Certified bond orders and spin correlations of a C₁₀H₁₀ hydrocarbon with one square in the Pariser–Parr–Pople model

The molecule is C₁₀H₁₀, with the SMILES C=CC=CC1=CC(C=C)=C1. Its 10 carbons, numbered in that order, have one π orbital each, and the 10 bonds are 1–2–…–9, 5–10 and 7–10. The Hamiltonian is H = −Σ tᵢⱼhᵢⱼ + U Σ nᵢ↑nᵢ↓ + Σ Vᵢⱼ(nᵢ − 1)(nⱼ − 1), where hᵢⱼ = Σσ (c†ᵢσ cⱼσ + h.c.) hops along a bond. The hopping tᵢⱼ is 2.6 eV on 1–2, 3–4 and 8–9, 2.2 eV on 2–3, 4–5 and 7–8, and 2.4 eV on the other bonds, with U = 11.13 eV. The geometry is idealized as flat, with bonds of 1.4 Å, regular rings, radial bonds from the rings and 120° angles in the chains; 1–2–3–4, 2–3–4–5, 3–4–5–6 and 10–7–8–9 are trans. The last sum has each pair of atoms once. At r Å apart, Vᵢⱼ is the Mataga–Nishimoto form U/(1 + Ur/14.4) rounded to 0.01 eV, which at the shortest distances gives 5.35 eV at 1.40 Å, 4.40 eV at 1.98 Å and 3.87 eV at 2.425 Å.

Consider the lowest state of this finite lattice model with 10 π electrons and total spin S = Sᶻ = 0, or the equal mixture if there are several. We bound its expectation values of 11 local operators X, such as h₁₂, n₁₀↑n₁₀↓ and S₁·S₂. A bond's order is ⟨hᵢⱼ⟩/2.

Bounds are rounded outwards (lower ones down, upper ones up, after a tiny safety margin that can shift even round values). Ratios and percentages come from the printed numbers.

The Hückel levels are ±5.439, ±4.008, ±2.975, ±1.827 and 0 (twice) eV, so 10 free electrons leave an open shell, with two in the two orbitals at 0 eV. A Lanczos vector of spin 0 over 63,504 determinants shows that the lowest singlet has ⟨H⟩ ≤ −17.6397 eV, against −15.6679 eV for the best determinant found, a correlation energy of 1.9718 eV. So that singlet's ⟨X⟩ lies between the least and greatest values over all moments that obey its ceiling on ⟨H⟩, make ⟨A†B⟩ a positive semidefinite matrix, and have ⟨A†Z⟩ = 0 for Z = Σnᵢ − 10 and the total Sᶻ and S⁺. They are also invariant under spin rotations and particle–hole conjugation. A and B run over 1, cᵢσ, nᵢ, nᵢ↑nᵢ↓, cᵢ↑cᵢ↓ and the spins Sᵢ and the families below, together with adjoints, spin-rotated images and i ↔ j.

level | added | moments | ⟨H⟩ ≥ | room under the ceiling | room/correlation energy | seconds for all X
1 | nᵢ↓cᵢ↑ on the 10 atoms | 280 | −20.5704 | 2.9307 | 149% | 1.6
2 | c†ᵢσ cⱼσ′ and cᵢσ cⱼσ′ on the 10 bonds | 588 | −19.3068 | 1.6671 | 85% | 6.1
3 | Sᶻᵢcⱼ↑ + S⁻ᵢcⱼ↓ on the 10 bonds; nᵢcⱼ↑ on the 10 bonds; c†ⱼ↓cᵢ↑cᵢ↓ on the 10 bonds | 1662 | −18.0773 | 0.4376 | 22% | 69
4 | stationarity conditions, ⟨[H, A†B]⟩ = 0, true of any eigenstate, for A and B of the form cᵢ↑ or nᵢ↓cᵢ↑ | 1752 | −18.0773 | 0.4376 | 22% | 79

Each end of each interval on ⟨X⟩ has its own verified certificate.

X | level 1 | level 2 | level 3 | level 4 | trial state
h₁₂ | [−0.14, 2.01] | [0.30, 2.00] | [0.974, 1.914] | [0.974, 1.914] | 1.630
h₂₃ | [−0.64, 1.93] | [−0.29, 1.77] | [0.196, 1.346] | [0.196, 1.346] | 0.679
h₃₄ | [−0.31, 2.01] | [0.21, 1.98] | [0.831, 1.824] | [0.831, 1.824] | 1.487
h₄₅ | [−0.62, 1.94] | [−0.22, 1.78] | [0.283, 1.427] | [0.283, 1.427] | 0.777
h₅₆ | [−0.89, 2.00] | [−0.30, 1.85] | [0.105, 1.553] | [0.105, 1.553] | 0.858
h₁₂ − h₂₃ | [−1.74, 2.44] | [−1.22, 2.15] | [−0.255, 1.619] | [−0.255, 1.619] | 0.951
n₄↑n₄↓ | [0.00, 0.45] | [0.01, 0.37] | [0.069, 0.242] | [0.069, 0.242] | 0.149
n₁₀↑n₁₀↓ | [−0.01, 0.47] | [0.00, 0.38] | [0.038, 0.200] | [0.038, 0.200] | 0.102
S₁·S₂ | [−0.75, 0.75] | [−0.71, 0.09] | [−0.619, −0.235] | [−0.619, −0.235] | −0.488
S₂·S₃ | [−0.73, 0.73] | [−0.61, 0.26] | [−0.399, 0.079] | [−0.399, 0.079] | −0.102
S₆·S₁₀ | [−0.74, 0.74] | [−0.55, 0.60] | [−0.354, 0.503] | [−0.354, 0.503] | 0.154

No level proves that bond 1–2 has a higher order than 2–3 or that the spins on atoms 6 and 10 are ferromagnetically correlated, as in the trial state. Subtracting level 4's intervals of h₁₂ and h₂₃ would give [−0.372, 1.718], 1.12 times as wide as bounding the difference itself. Stationarity narrows no interval at these digits.

A worse trial state raises the ceiling. At level 3 the interval for h₂₃ then grows like this:

ceiling raised by | room | interval | width/√room
0 | 0.4376 | [0.196, 1.346] | 1.7
0.4 | 0.8376 | [−0.012, 1.536] | 1.7
1 | 1.4376 | [−0.244, 1.718] | 1.6
7 | 7.4376 | [−1.514, 2.001] | 1.3

From the first row to the third, the width goes as the room to the power 0.45, near the ½ expected if the least energy at fixed ⟨X⟩ is quadratic in ⟨X⟩.